A ground-state bootstrap for the XX ladder

Each cell n ∈ ℤ has two spins ½, with Pauli matrices (Xₙ, Yₙ, Zₙ) and (X′ₙ, Y′ₙ, Z′ₙ), and

H = Σₙ [XₙXₙ₊₁ + YₙYₙ₊₁ + X′ₙX′ₙ₊₁ + Y′ₙY′ₙ₊₁ + 0.25 (XₙX′ₙ + YₙY′ₙ)].

Without a trial state, bound ⟨YₙY′ₙ⟩ and the energy per cell, e, in every translation-invariant ground state.

Bounds are rounded outwards (lower ones down, upper ones up). Widths and percentages come from the printed bounds.

A ground state is stationary and no local operator A can lower its energy, so ⟨[H, A]⟩ = 0 and ⟨A†[H, A]⟩ ≥ 0. For example,

[H, Xₙ] = 2i(−0.25ZₙY′ₙ − Yₙ₋₁Zₙ − ZₙYₙ₊₁),
[H, Zₙ] = 2i(0.25XₙY′ₙ − 0.25YₙX′ₙ − Xₙ₋₁Yₙ + Yₙ₋₁Xₙ + XₙYₙ₊₁ − YₙXₙ₊₁),
[H, X′ₙ] = 2i(−0.25YₙZ′ₙ − Y′ₙ₋₁Z′ₙ − Z′ₙY′ₙ₊₁),
[H, Z′ₙ] = 2i(−0.25XₙY′ₙ + 0.25YₙX′ₙ − X′ₙ₋₁Y′ₙ + Y′ₙ₋₁X′ₙ + X′ₙY′ₙ₊₁ − Y′ₙX′ₙ₊₁).

A semidefinite program over locally translation-invariant density matrices on five spins (ordered 1, 1′, 2, …) gives only ⟨YₙY′ₙ⟩ ≤ 1. Each line adds one equation, or the real part of one inequality, rescaled and with its strings translated to the origin. It was picked for its gain and brevity, from up to 12 violated ones tried at that step. Its value at the previous optimum and the program's new bound follow. Any last steps that gained almost nothing are left out.
- A = 2X′₁X₂ − Z′₁Z₂: ⟨X₁X′₁ + 21Y₁Y′₁ + 4X₁X₂ + 22Y₁Y₂ + 4X′₁X′₂ + 22Y′₁Y′₂ + 16Y′₁Y₃⟩ ≤ 0 (was 21.00), and still ⟨YₙY′ₙ⟩ ≤ 1.
- A = Z₁Y′₁X₂: ⟨4Y₁Y′₁ − X₁X₂ + Z₁Y′₁Z₂Y′₂ − 4Z₁Z′₁X₂X′₂ − 4X′₁Z₂Z′₂X₃ + 4Z₁Y′₁Z₂Y₃ + 4X₁Y₂Y′₂X₃ − 4Y₁X₂Y′₂X₃⟩ = 0 (was 3.58), and now ⟨YₙY′ₙ⟩ ≤ 0.996.
- A = X′₁Z₂ + Z′₁X₂: ⟨X₁X′₁ + 10Y₁Y′₁ + 4X₁X₂ + 9Y₁Y₂ + 4X′₁X′₂ + 9Y′₁Y′₂ + 8Y′₁Y₃⟩ ≤ 0 (was 1.52), and now ⟨YₙY′ₙ⟩ ≤ 0.983.
- A = X₁Y′₁Z₂: ⟨4Y′₁Y₂ − Z′₁Z₂ + Z₁Z₂ − X₁Y′₁X₂Y′₂ + X₁Y′₁Y₂X′₂ − 4X₁Z′₁Z₂X′₂ − 4X′₁X₂Z′₂Z₃ − 4X₁Y′₁X₂Y₃ + 4X₁Y′₁Y₂X₃ + 4Y₁Z₂Y′₂Z₃⟩ = 0 (was 0.85), and now ⟨YₙY′ₙ⟩ ≤ 0.977.

Starting afresh from e ≤ 3.452:
- A = Z′₁Z₂: ⟨X₁X′₁ + Y₁Y′₁ + 4X₁X₂ + 4Y₁Y₂ + 4X′₁X′₂ + 4Y′₁Y′₂⟩ ≤ 0 (was 13.81), and now e ≤ 0.001.
The short conditions tried left ⟨YₙY′ₙ⟩ ≥ −1 almost or wholly unchanged.

The state may be averaged over complex conjugation and over the Pauli strings that commute with H, which settles many equations. With the remaining ones that fit the window (for single strings A within it), and the inequalities of all A on k adjacent spins, the bounds are as follows. Widths are those of e, relative to the estimate |e| ≈ 2.70192 from the trial state below.

spins | k | equations | ⟨YₙY′ₙ⟩ | e | width / |e| | time
4 | 1 | 0 | −1 to 1 | −4.032 to 0.001 | 149% | 0.07 s
5 | 2 | 6 | −0.995 to 0.977 | −3.440 to −0.166 | 121% | 0.2 s
6 | 3 | 24 | −0.876 to 0.795 | −2.9168 to −1.256 | 61% | 2 s

A matrix-product state of bond dimension 32 has ⟨YₙY′ₙ⟩ = −0.3364 and proves e ≤ −2.70192. On six spins:

conditions | ⟨YₙY′ₙ⟩
equations only | −1 to 1
equations, k = 1 | −1 to 1.000
equations, k = 2 | −0.993 to 0.964
equations, k = 3 | −0.876 to 0.795
e ≤ −2.70192 only | −0.874 to 0.434
equations, k = 3, e ≤ −2.70192 | −0.745 to 0.260

The interval from commutators, of width 1.671, is 1.3 times wider than the one from the trial energy, of width 1.308. On six spins positivity alone gives e ≥ −2.9212, and commutators raise that to −2.9168, closing about 2% of its gap to −2.70192. Without a trial state, the best bounds are −0.876 ≤ ⟨YₙY′ₙ⟩ ≤ 0.795 and −2.9168 ≤ e ≤ −1.256. They come from the first table's row for six spins. The programs' certificates are not printed.